The transverse-field Ising model on a strip of 12 edge-sharing triangles, at Γ = 2

With Pauli matrices on 14 sites, H = C − Γ Σ Xᵢ and C = Σ J ZᵢZⱼ over 25 bonds:
J = 2 on 4–5, 10–11
J = 1 on 1–3, 2–4, 3–4, 4–6, 5–6, 5–7, 8–10, 9–10, 9–11, 11–12, 11–13, 12–14
J = −1 on 1–2, 2–3, 3–5, 6–7, 6–8, 7–8, 7–9, 8–9, 10–12, 12–13, 13–14
Bound the lowest energy E₀.

Bounds are rounded outwards (lower ones down, upper ones up), and the values g(b) are rounded down before they are summed. Errors come from the printed bounds.

C is least, −19, in 8 configurations, such as {2,3,5,10,12,13} down, which frustrates 1–2, 4–6, 9–11, 13–14. So −19 − 14×2 = −47 ≤ E₀ ≤ −28, the energy with every X = 1. Give each site half of its bonds' energy, of size at most ½Σ|J|. Xᵢ anticommutes with that, so E₀ ≥ −2×√(2² + 1²) − 2×√(2² + 1.5²) − 6×√(2² + 2²) − 4×√(2² + 2.5²) ≥ −39.249.

No off-diagonal element is positive, so E₀ ≥ min Hψ/ψ over configurations, for any ψ > 0 (Barta). Take ψ = r^(C/2) with r = 0.794. If flipping site i raises C by 2bᵢ, then Hψ/ψ = Σ g(bᵢ) with g(b) = −b/2 − 2×0.794ᵇ, which is at least −3.132 at b = 5, −2.795 at 4, −2.502 at 3, −2.261 at 2, −2.088 at 1, −2 at 0, −2.019 at −1, −2.173 at −2, −2.496 at −3, −3.033 at −4, −3.838 at −5. The worst configuration at 8 of the 20 values of C:
C | configurations | down spins of the worst | Hψ/ψ
−19 | 8 | {2,3,5,10,12,13} | 2g(5) + 4g(4) + 2g(3) + 2g(2) + 2g(1) + 2g(0) ≥ −35.146
−17 | 24 | {2,3,5,10,12} | 2g(5) + 3g(4) + g(3) + 4g(2) + 2g(1) + g(0) + g(−1) ≥ −34.39
−15 | 74 | {2,3,5,6,10,12,13} | 2g(5) + 2g(4) + 2g(3) + 3g(2) + 2g(1) + 2g(0) + g(−2) ≥ −33.99
−7 | 1036 | {2,3,5,12} | g(5) + 2g(4) + g(3) + 3g(2) + g(1) + 3g(0) + g(−1) + g(−3) + g(−5) ≥ −34.448
−3 | 1950 | {1,4,6…11,13} | g(5) + 2g(4) + g(3) + 2g(2) + g(1) + 2g(0) + 2g(−2) + 2g(−3) + g(−5) ≥ −35.01
1 | 2260 | {1,4,7…11,13} | g(5) + g(4) + g(3) + g(2) + g(1) + 3g(0) + 3g(−2) + 2g(−3) + g(−5) ≥ −34.127
7 | 1124 | {2,4…11} | g(3) + 2g(2) + 4g(0) + g(−1) + 2g(−2) + 2g(−3) + 2g(−5) ≥ −34.057
19 | 2 | {1,3,8,9,10,11,13} | 8g(−2) + 4g(−3) + 2g(−5) ≥ −35.044
The other 12 values of C give at least −34.874, so Barta's bound is E₀ ≥ −35.146.

The eigenvector certifies −32.42987 ≤ E₀ ≤ −32.42986. It has mean X ≈ 0.82, and weight ≈ 0.065 on the 8 minima of C. Optimized Barta and Rayleigh bounds, with sizes counted after symmetry, and errors from that upper end relative to the 4.42986 that it gains below −28:
  log ψ ∝ C (1 parameter): −35.124 (61%) and −32.228 (4.6%)
  a weight per bond (13 parameters, 0.2 s): −33.704 (29%) and −32.329 (2.3%)
  + ZᵢZⱼ at distance 2 (24 parameters, 0.7 s): −33.080 (15%) and −32.412 (0.40%)
  + all ZᵢZⱼ (49 parameters, 1 s): −32.932 (11%) and −32.419 (0.25%)
  + any function of each bᵢ (62 parameters, 5 s): −32.644 (4.8%) and −32.4271 (0.062%)
Minimizing ⟨H⟩ subject only to ⟨O†O⟩ ≥ 0 needs no enumeration. It gives −32.988 (13%; 154 moments) with O spanned by 1 and single Paulis and −32.988 (13%; 420 moments, 0.1 s) with bond ZZ too.

The two simple lower bounds at other fields, each retuned, with wC shared out among the sites and the rest bounded by C's minimum:
Γ | w | anticommutation ≥ | r | Barta ≥ | E₀ ≤
0.25 | 0.15 | −21.56 | 0.493 | −20.01 | −19.64
1 | 0.5 | −29.13 | 0.68 | −25.06 | −23.25
3 | 1 | −50.29 | 0.8508 | −47.11 | −44.81
10 | 1 | −142.75 | 0.9511 | −141.63 | −140.79